Slowest relaxation of a stirred mixture of 4 species

N particles react by
2A ⇌ 2B, k = 1 forward, 1 back
A + C ⇌ A + D, k = 1 forward, 2 back
A + C ⇌ B + C, k = 1 forward, 1 back
2C ⇌ C + D, k = 1 forward, 2 back
2C ⇌ 2D, k = 1 forward, 4 back
C + D ⇌ 2D, k = 2 forward, 4 back
at rates k·nn′/N, or k·n(n − 1)/N for like reactants. Bound the master equation's least nonzero decay rate Δ, over all compositions, as N → ∞.

All bounds are rounded outwards (lower ones down, upper ones up). The percentage width comes from the printed bounds.

Write dp/dt = −Hp/N. Detailed balance holds at A:B:C:D = 1:1:2:1, so H is similar to a sum of positive terms hᵢⱼ, one for each pair of particles. It conserves n(C) + n(D). Two particles: H = [[2,−2], [−2,2]] on AA,BB; H = [[2,−2,−1], [−1,2,0], [−1,0,1]] on AC,AD,BC; H = [[4,−2,−8], [−2,4,−8], [−2,−2,16]] on CC,CD,DD; and H = 0 on any other pair. So a pair term has norm 18.

Upper bounds. The fractions obey a′ = −2a² − ac + 2b² + bc, b′ = 2a² + ac − 2b² − bc, c′ = −ac + 2ad − 3c² + 12d², d′ = ac − 2ad + 3c² − 12d². Near an equilibrium, linear observables are eigenfunctions up to an error of order 1/√N, so each nonzero eigenvalue x of the linearized dynamics is at least Δ. Among the species present, its matrix is minus the Jacobian. For absent species it is instead minus the rate matrix of one such particle in that background, which counts as lost when a reaction leaves two of them. A search for equilibria with low x gave these examples. By composition A:B:C:D,
1:1:0:0 has [[4,−4,0,0], [−4,4,0,0], [0,0,1,−2], [0,0,−1,2]]/2, x²(2x − 3)(x − 4) = 0, so Δ ≤ 3/2.
0:0:2:1 has [[2,−2,0,0], [−2,2,0,0], [0,0,12,−24], [0,0,−12,24]]/3, x²(3x − 4)(x − 12) = 0, so Δ ≤ 4/3.
1:1:12:6 has [[16,−16,0,0], [−16,16,0,0], [0,0,73,−146], [0,0,−73,146]]/20, x²(5x − 8)(20x − 219) = 0, so Δ ≤ 8/5.
1:1:2:1 has [[6,−6,0,0], [−6,6,0,0], [0,0,13,−26], [0,0,−13,26]]/5, x²(5x − 12)(5x − 39) = 0, so Δ ≤ 12/5.
1:1:4:2 has [[8,−8,0,0], [−8,8,0,0], [0,0,25,−50], [0,0,−25,50]]/8, x²(x − 2)(8x − 75) = 0, so Δ ≤ 2.

Lower bounds. H² sums products of pair terms that coincide (≥ 0), share one particle (T) or are disjoint (R ≥ 0). If T + tR ≥ κH for n particles and some fixed t, averaging over the n-subsets of N particles gives T + tR(n − 3)/(N − 3) ≥ κH(N − 2)/(n − 2). For large N the left side is at most H², so Δ ≥ κ/(n − 2). For n = 3, κ is the least generalized eigenvalue away from the zero mode. On the classes of connected states on which H acts, leaving out repeated spectra:
AAA,ABB: H = [[6,−2], [−6,2]], T = [[24,−8], [−24,8]], κ = 4
AAC,AAD,ABC,ABD,BBC,BBD: H = [[6,−4,−1,0,−2,0], [−2,6,0,0,0,−2], [−2,0,3,−2,−2,0], [0,0,−1,2,0,0], [−2,0,−1,0,4,0], [0,−2,0,0,0,2]], T = [[28,−32,−4,2,−10,8], [−16,28,1,0,4,−8], [−8,4,6,−2,−4,0], [2,0,−1,0,0,0], [−10,8,−2,0,10,0], [4,−8,0,0,0,0]], 3κ⁵ − 23κ⁴ + 18κ³ + 104κ² − 123κ − 40 = 0, κ = −2.021
ACC,ACD,ADD,BCC,BCD,BDD: H = [[8,−4,−8,−2,0,0], [−4,8,−12,0,−1,0], [−2,−3,20,0,0,0], [−2,0,0,6,−2,−8], [0,−1,0,−2,5,−8], [0,0,0,−2,−2,16]], T = [[50,−32,−32,−22,8,16], [−32,68,−144,8,−10,8], [−8,−36,152,4,2,0], [−22,8,16,20,−6,−16], [8,−10,8,−6,8,−8], [4,2,0,−4,−2,0]], 158κ⁵ − 2815κ⁴ + 13968κ³ − 10998κ² − 32278κ + 36252 = 0, κ = −1.480
CCC,CCD,CDD,DDD: H = [[12,−4,−8,0], [−6,12,−12,−24], [−6,−6,24,−24], [0,−2,−4,48]], T = [[108,−48,−96,288], [−72,180,−144,−720], [−72,−72,432,−1152], [36,−60,−192,1584]], κ³ − 57κ² + 900κ − 4104 = 0, κ = 8.232
That proves nothing.
For n = 4, t = 1, κ is the least generalized eigenvalue away from the zero mode. On the classes of connected states on which H acts:
AAAA,AABB,BBBB: H = [[12,−2,0], [−12,4,−12], [0,−2,12]], T + R = [[120,−24,24], [−144,48,−144], [24,−24,120]], (κ − 8)(κ − 12) = 0, κ = 8
AAAB,ABBB: H = [[6,−6], [−6,6]], T + R = [[48,−48], [−48,48]], κ = 8
the 8 states connected to AAAC: 101κ⁷ − 3961κ⁶ + 59628κ⁵ − 435296κ⁴ + 1569056κ³ − 2368560κ² + 497056κ + 355968 = 0, κ = −0.2772
the 9 states connected to AACC: κ = 0.4403
the 8 states connected to ACCC: κ = 1.451
CCCC,CCCD,CCDD,CDDD,DDDD: H = [[24,−6,−8,0,0], [−12,24,−16,−24,0], [−12,−12,36,−30,−48], [0,−6,−10,60,−48], [0,0,−2,−6,96]], T + R = [[528,−192,−240,384,384], [−384,768,−480,−1104,1920], [−360,−360,1512,−1872,−4032], [192,−276,−624,3360,−6144], [24,60,−168,−768,7872]], κ = 18.75
That proves nothing.

Lower bounds on Δ as n grows. Knabe's version uses only the n-particle gap ε and the pair term's norm, and the other columns are κ/(n − 2):
n | largest matrix | gap ε of H ≥ | Knabe (ε − 18)/(n − 2) | t = 0 | t = 1 | t = 100 | seconds
3 | 6 | 1.045 | none | fails (≈ −2.0) | fails (≈ −2.0) | fails (≈ −2.0) | 0.02
4 | 9 | 1.949 | none | fails (≈ −0.59) | fails (≈ −0.14) | 0.0454 | 0.04
5 | 12 | 2.701 | none | fails (≈ −0.033) | 0.243 | 0.703 | 0.05
7 | 20 | 4.159 | none | 0.301 | 0.466 | 0.712 | 0.1
10 | 36 | 6.328 | none | 0.457 | 0.571 | 0.715 | 0.1
15 | 72 | 9.93 | none | 0.558 | 0.632 | 0.717 | 0.3
25 | 182 | 17.12 | none | 0.628 | 0.671 | 0.718 | 2

So 0.718 ≤ Δ ≤ 4/3, a width of 46% of the upper bound. A worst state (uncertified) at n = 25, t = 100 has mean composition 48:48:1:3%, against 0:0:67:33% for the best equilibrium above.